Bounds on ground-state correlations in the t–J model on the kagome lattice at n = 2/3

Spin-½ electrons move on an infinite two-dimensional lattice with sites A, B and C in each cell, and the operators c are projected so that no site is doubly occupied. Each cell's bonds, with the far end's cell offset in brackets, are A–B, A–C, B–C, B–A(1,0), C–A(0,1), B–C(1,−1). Each site has four bonds.

  H = Σ_bonds [−t T_ij + J(S_i·S_j − (1/4) n_i n_j)],

with T_ij = Σ_σ (c†_iσ c_jσ + h.c.), n_i = n_i↑ + n_i↓ and S_i the spin at i. Here t = −1 and J = 1. There are n = 2/3 electrons per site, or 2 per cell, and e is the ground-state energy per site. What can be proved about ⟨S(A00)·S(B00)⟩ and ⟨n(A00) n(B00)⟩ and about other local means, in any ground state averaged over the translations and point symmetries of H? Sites are named by position, so B10 is site B of cell (1,0).

Bounds and proved ranges are rounded outwards (lower ends down, upper ends up), and a tiny safety margin can shift even round values. Percentages and ratios come from the printed numbers.

Averaging also over spin rotations changes none of the means bounded here. The state's expectation values (moments) have the given density, and obey four more kinds of constraint. Minimizing and maximizing a mean over all symmetric moments that do so is a semidefinite program, whose dual certifies the range.

Positivity: ⟨O†O⟩ ≥ 0 for every O on one bond, and for all linear combinations of the following. Operators are taken from windows: those of radius 0 to 3, counted in bonds, around the sites A00 B00 C00 A01 hold 4, 11, 24 and 41 sites. The largest supplies c_i. That of radius 1 supplies S_i; n_i; c†_i c_j; c_i c_j; ñ_i c_j; S_i c_j. Here a pair i, j is a bond; ñ_i = n_i − 2/3. Adjoints and all spin components are included. Positivity is also imposed for all O on the sites A01 B01 C01 C10 A11. These involve 752 moments and give e ≥ −1.182.

Energy: a ground state lies below every trial state. Uncorrelated sites, filled at random, have energy −2/9. A Fermi sea with one fixed spin direction on each site in a tripled cell (a net spin of 0.22 per site, densities that differ by up to 0.43 on equivalent sites) gives e ≤ −0.869. Separate strips holding 8/9 of the bonds, in matrix-product states of bond dimension 120, give e ≤ −1.032. So the moments' energy is held below −1.032.

Stationarity: ⟨[H, O]⟩ = 0 for every number-conserving O. A search among O of low degree gave six independent equations with no new moments.

Stability: the state is a ground state of H − μN for some chemical potential μ, so ⟨O†[H − μN, O]⟩ ≥ 0. This is imposed for linear combinations of one-site operators from the window of radius 1. Since μ is unknown, they have to conserve N. For Hermitian O it is the sum rule ⟨[O, [H, O]]⟩ ≥ 0:
  O = n(A00) gives −4⟨T(A00,B00)⟩ ≥ 0;
  O = Sᶻ(A00) gives −⟨T(A00,B00)⟩ − (8/3)⟨S(A00)·S(B00)⟩ ≥ 0.

The table has the proved ranges as constraints are added, and then as some are weakened again.
constraints | ⟨S(A00)·S(B00)⟩ | ⟨n(A00) n(B00)⟩ | seconds
single bonds and energy | −0.501 to 0.103 | 0.333 to 0.667 | <0.1
positivity and energy | −0.168 to 0.029 | 0.348 to 0.481 | 4
+ stationarity | −0.168 to 0.029 | 0.359 to 0.481 | 4
+ stability | −0.168 to 0.029 | 0.359 to 0.481 | 5
all four, with the mean-field ceiling −0.869 | −0.172 to 0.104 | 0.350 to 0.566 | 4
no energy ceiling | −0.172 to 0.122 | 0.333 to 0.667 | 3
no energy ceiling and no stability | −0.172 to 0.167 | 0.333 to 0.667 | 3
For ⟨S(A00)·S(B00)⟩, stationarity leaves the range as it is. With no ceiling it is 1.5 times as wide, and there stability cuts 13% of the range. For ⟨n(A00) n(B00)⟩, stationarity narrows the range by 8.3%. With no ceiling it is 2.7 times as wide.

With all constraints, the proved ranges are these, beside uncertified values.
mean | bonds apart | proved range | best trial state | mean field
⟨T(A00,B00)⟩ | 1 | −0.446 to −0.232 | −0.337 | −0.362
⟨T(A00,A01)⟩ | 2 | −0.325 to 0.417 | 0.052 | −0.027
⟨T(B00,A01)⟩ | 2 | −0.320 to 0.394 | 0.100 | 0.00007
⟨S(A00)·S(B00)⟩ | 1 | −0.168 to 0.029 | −0.079 | 0.028
⟨S(B00)·S(A01)⟩ | 2 | −0.229 to 0.144 | −0.041 | 0.042
⟨S(A00)·S(A01)⟩ | 2 | −0.367 to 0.144 | 0.005 | 0.046
⟨n(A00) n(B00)⟩ | 1 | 0.359 to 0.481 | 0.401 | 0.403
⟨n(A00) n(A01)⟩ | 2 | 0.336 to 0.579 | 0.448 | 0.437
⟨n(B00) n(A01)⟩ | 2 | 0.359 to 0.578 | 0.437 | 0.440

The sign of the spin correlation is left open for ⟨S(A00)·S(B00)⟩, ⟨S(B00)·S(A01)⟩ and ⟨S(A00)·S(A01)⟩. The ranges exclude none of the mean-field values. The energy itself is known to 19% of the 0.810 gained over the uncorrelated sites: −1.182 ≤ e ≤ −1.032.